Overlapping pair projectors on a triangle with three tails

Each site has d states, and Pᵢⱼ projects two sites on the pair state (i,j) = Σₖ|kk⟩/√d. Enclose the lowest eigenvalue E₀ of
  (a) H = −4P₁₂ − P₁₃ − 4P₁₄ − 2P₂₃ − 4P₂₅ − 4P₃₆, with d = 4
  (b) H = −P₁₂ − P₁₃ − 2P₁₄ − P₂₃ − 2P₂₅ − 2P₃₆, with d = 4
  (c) H = −3P₁₂ − 4P₁₃ − 3P₁₄ − 3P₂₃ − 4P₂₅ − 3P₃₆, with d = 3
  (d) H = −2P₁₂ − P₁₃ − 3P₁₄ − P₂₃ − 3P₂₅ − 3P₃₆, with d = 5

Bounds, including intermediate ones, are rounded outwards (lower ones down, upper ones up). Percentages come from the rounded numbers as printed.

(a) Giving each term its own lowest eigenvalue, E₀ ≥ −19. Two projectors that share a site obey PP′P = P/d², so their ranges overlap by 1/d. Divide each bond's coupling into weights w for its two ends. Around one site, Σ wP is then at most the top eigenvalue of the Gram matrix with diagonal w and other entries √(ww′)/d. That matrix is diagonal plus rank one, so a number λ, no less than any w, is at least that eigenvalue if Σ w/(dλ − (d − 1)w) ≤ 1. Split −H into the left sides of
  2P₁₂ + (1/2)P₁₃ + 4P₁₄ ≤ 4.27, as 2/11.08 + 0.5/15.58 + 4/5.08 ≤ 1.0000
  2P₁₂ + P₂₃ + 4P₂₅ ≤ 4.33, as 2/11.32 + 1/14.32 + 4/5.32 ≤ 0.9984
  (1/2)P₁₃ + P₂₃ + 4P₃₆ ≤ 4.13, as 0.5/15.02 + 1/13.52 + 4/4.52 ≤ 0.9923
So E₀ ≥ −12.73.

For an upper bound, take 4a + b with a = (1,4)(2,5)(3,6), b = (1,2)(3,6)(4,5). Two such products, drawn together, form loops, and overlap by d^(loops − pairs). Pᵢⱼ multiplies that by 1 if i and j are an odd number of steps apart on a loop, by 1/d if an even number, and by 1/d² if on different loops. So
  ⟨a|H|a⟩ = −(12 + 7/16) = −199/16
  ⟨a|b⟩ = 1/4, ⟨a|H|b⟩ = −(1/4)(16 + 3/16) = −259/64
  ⟨b|H|b⟩ = −(8 + 11/16) = −139/16
and ⟨H⟩ = [16·(−199/16) + 8·(−259/64) − 139/16]/[16 + 8·(1/4) + 1] = −3841/304 ≤ −12.6348.

Hence −12.73 ≤ E₀ ≤ −12.6348, a gap of 0.83% of the trial energy's depth below the spectrum's mean (at −19/16). Numerically (uncertified) E₀ ≈ −12.6824, so the lower bound has 50% of the slack.

(b) Term by term, E₀ ≥ −9. Split −H into the left sides of
  (1/2)P₁₂ + (1/2)P₁₃ + 2P₁₄ ≤ 2.09, as 0.5/6.86 + 0.5/6.86 + 2/2.36 ≤ 0.9933
  (1/2)P₁₂ + (1/2)P₂₃ + 2P₂₅ ≤ 2.09, as 0.5/6.86 + 0.5/6.86 + 2/2.36 ≤ 0.9933
  (1/2)P₁₃ + (1/2)P₂₃ + 2P₃₆ ≤ 2.09, as 0.5/6.86 + 0.5/6.86 + 2/2.36 ≤ 0.9933
So E₀ ≥ −6.27.

For an upper bound, take 4a + b with a = (1,4)(2,5)(3,6), b = (1,2)(3,6)(4,5). So
  ⟨a|H|a⟩ = −(6 + 3/16) = −99/16
  ⟨a|b⟩ = 1/4, ⟨a|H|b⟩ = −(1/4)(7 + 2/16) = −57/32
  ⟨b|H|b⟩ = −(3 + 6/16) = −27/8
and ⟨H⟩ = [16·(−99/16) + 8·(−57/32) − 27/8]/[16 + 8·(1/4) + 1] = −933/152 ≤ −6.1381.

Hence −6.27 ≤ E₀ ≤ −6.1381, a gap of 2.4% of the trial energy's depth below the spectrum's mean (at −9/16). Numerically E₀ ≈ −6.2437, so the upper bound has 80% of the slack.

(c) Term by term, E₀ ≥ −20. Split −H into the left sides of
  (3/2)P₁₂ + 2P₁₃ + 3P₁₄ ≤ 3.81, as 1.5/8.43 + 2/7.43 + 3/5.43 ≤ 0.9997
  (3/2)P₁₂ + 2P₂₃ + 4P₂₅ ≤ 4.68, as 1.5/11.04 + 2/10.04 + 4/6.04 ≤ 0.9974
  2P₁₃ + P₂₃ + 3P₃₆ ≤ 3.67, as 2/7.01 + 1/9.01 + 3/5.01 ≤ 0.9951
So E₀ ≥ −12.16.

For an upper bound, take 4a + 2b + c with a = (1,4)(2,5)(3,6), b = (1,3)(2,5)(4,6), c = (1,2)(3,6)(4,5). So
  ⟨a|H|a⟩ = −(10 + 10/9) = −100/9
  ⟨a|b⟩ = 1/3, ⟨a|H|b⟩ = −(1/3)(14 + 6/9) = −44/9
  ⟨a|c⟩ = 1/3, ⟨a|H|c⟩ = −(1/3)(13 + 7/9) = −124/27
  ⟨b|H|b⟩ = −(8 + 12/9) = −28/3
  ⟨b|c⟩ = 1/9, ⟨b|H|c⟩ = −(1/9)(17 + 3/3) = −2
  ⟨c|H|c⟩ = −(6 + 14/9) = −68/9
and ⟨H⟩ = [16·(−100/9) + 16·(−44/9) + 8·(−124/27) + 4·(−28/3) + 4·(−2) − 68/9]/[16 + 16·(1/3) + 8·(1/3) + 4 + 4·(1/9) + 1] = −9332/795 ≤ −11.7383.

Hence −12.16 ≤ E₀ ≤ −11.7383, a gap of 4.4% of the trial energy's depth below the spectrum's mean (at −20/9). Numerically E₀ ≈ −11.9416, so the lower bound has 52% of the slack.

(d) Term by term, E₀ ≥ −13. Split −H into the left sides of
  P₁₂ + (1/2)P₁₃ + 3P₁₄ ≤ 3.09, as 1/11.45 + 0.5/13.45 + 3/3.45 ≤ 0.9941
  P₁₂ + (1/2)P₂₃ + 3P₂₅ ≤ 3.09, as 1/11.45 + 0.5/13.45 + 3/3.45 ≤ 0.9941
  (1/2)P₁₃ + (1/2)P₂₃ + 3P₃₆ ≤ 3.05, as 0.5/13.25 + 0.5/13.25 + 3/3.25 ≤ 0.9986
So E₀ ≥ −9.23.

For an upper bound, take 4a + b with a = (1,4)(2,5)(3,6), b = (1,2)(3,6)(4,5). So
  ⟨a|H|a⟩ = −(9 + 4/25) = −229/25
  ⟨a|b⟩ = 1/5, ⟨a|H|b⟩ = −(1/5)(11 + 2/25) = −277/125
  ⟨b|H|b⟩ = −(5 + 8/25) = −133/25
and ⟨H⟩ = [16·(−229/25) + 8·(−277/125) − 133/25]/[16 + 8·(1/5) + 1] = −7067/775 ≤ −9.1187.

Hence −9.23 ≤ E₀ ≤ −9.1187, a gap of 1.3% of the trial energy's depth below the spectrum's mean (at −13/25).